One hole at infinite repulsion on a graph of eight sites and twelve bonds

Seven electrons, at most one to a site, move with the hopping T for each spin, whose one-particle matrix is also called T. For this Hamiltonian H, enclose the lowest eigenvalue E₀, and compare it with the fully polarized states, for
  (a) T = (2c₁†c₂ + 2c₁†c₃ + 2c₂†c₃ + c₂†c₄ + 3c₃†c₄ + c₃†c₅ + 3c₄†c₅ + 2c₄†c₆ + c₄†c₇ + 2c₅†c₆ + c₆†c₇ + c₇†c₈ + h.c.)
  (b) T = (c₁†c₂ + c₁†c₃ + 3c₂†c₃ + c₂†c₄ + c₃†c₄ + c₃†c₅ + c₄†c₅ + c₄†c₆ + c₄†c₇ + c₅†c₆ + c₆†c₇ + 3c₇†c₈ + h.c.)
  (c) T = (c₁†c₂ + c₁†c₃ + c₂†c₃ + c₂†c₄ + c₃†c₄ + c₃†c₅ + c₄†c₅ + c₄†c₆ + c₄†c₇ + c₅†c₆ + c₆†c₇ + c₇†c₈ + h.c.)
  (d) T = (c₁†c₂ + c₁†c₃ + 3c₂†c₃ + c₂†c₄ + c₃†c₄ + c₃†c₅ + c₄†c₅ + 3c₄†c₆ + 3c₄†c₇ + 3c₅†c₆ + 3c₆†c₇ + c₇†c₈ + h.c.)

Bounds are rounded outwards (lower ones down, upper ones up). Percentages come from the rounded numbers as printed.

(a) Split a state by the hole's site. Each hop maps one part unitarily onto another, so by Cauchy–Schwarz the energy is at least that of one particle whose amplitudes are the parts' norms, with every hopping negative (Nagaoka). For a positive vector, the least ratio of image to vector bounds that matrix from below. The negative hoppings map (10, 13, 20, 23, 17, 13, 6, 1) to (−66, −83, −132, −156, −115, −86, −37, −6), so E₀ ≥ −156/23 ≥ −6.7827.

Among polarized electrons the hole moves with −T. Here −T already has only negative hoppings, so a polarized state is a ground state. The amplitudes (4, 5, 8, 9, 7, 5, 2, 0) go to (−26, −33, −52, −62, −45, −34, −14, −2), and ⟨H⟩ = −1756/264 = −439/66 ≤ −6.6515.

Hence −6.7827 ≤ E₀ ≤ −6.6515, a gap of 2.0% of the trial energy's depth below the spectrum's mean (at 0). Numerically (uncertified) E₀ ≈ −6.6592, so the lower bound has 94% of the slack.

(b) The negative hoppings map (10, 22, 23, 17, 11, 9, 12, 8) to (−45, −96, −104, −77, −49, −40, −50, −36), so E₀ ≥ −77/17 ≥ −4.5295.

Here −T already has only negative hoppings, so a polarized state is a ground state. The amplitudes (4, 8, 8, 6, 4, 3, 4, 3) go to (−16, −34, −38, −27, −17, −14, −18, −12), and ⟨H⟩ = −1020/230 = −102/23 ≤ −4.4347.

Hence −4.5295 ≤ E₀ ≤ −4.4347, a gap of 2.1% of the trial energy's depth below the spectrum's mean (at 0). Numerically E₀ ≈ −4.4455, so the lower bound has 89% of the slack.

(c) The negative hoppings map (11, 16, 20, 24, 18, 16, 13, 4) to (−36, −55, −69, −83, −60, −55, −44, −13), so E₀ ≥ −83/24 ≥ −3.4584.

Here −T already has only negative hoppings, so a polarized state is a ground state. The amplitudes (3, 4, 5, 6, 4, 4, 3, 1) go to (−9, −14, −17, −20, −15, −13, −11, −3), and ⟨H⟩ = −436/128 = −109/32 ≤ −3.4062.

Hence −3.4584 ≤ E₀ ≤ −3.4062, a gap of 1.5% of the trial energy's depth below the spectrum's mean (at 0). Numerically E₀ ≈ −3.4153, so the lower bound has 83% of the slack.

(d) The negative hoppings map (2, 6, 7, 17, 11, 18, 15, 3) to (−13, −40, −48, −123, −78, −129, −108, −15), so E₀ ≥ −123/17 ≥ −7.2353.

Here −T already has only negative hoppings, so a polarized state is a ground state. The amplitudes (1, 2, 3, 8, 5, 8, 7, 1) go to (−5, −18, −20, −55, −35, −60, −49, −7), and ⟨H⟩ = −1546/217 ≤ −7.1244.

Hence −7.2353 ≤ E₀ ≤ −7.1244, a gap of 1.6% of the trial energy's depth below the spectrum's mean (at 0). Numerically E₀ ≈ −7.1407, so the lower bound has 85% of the slack.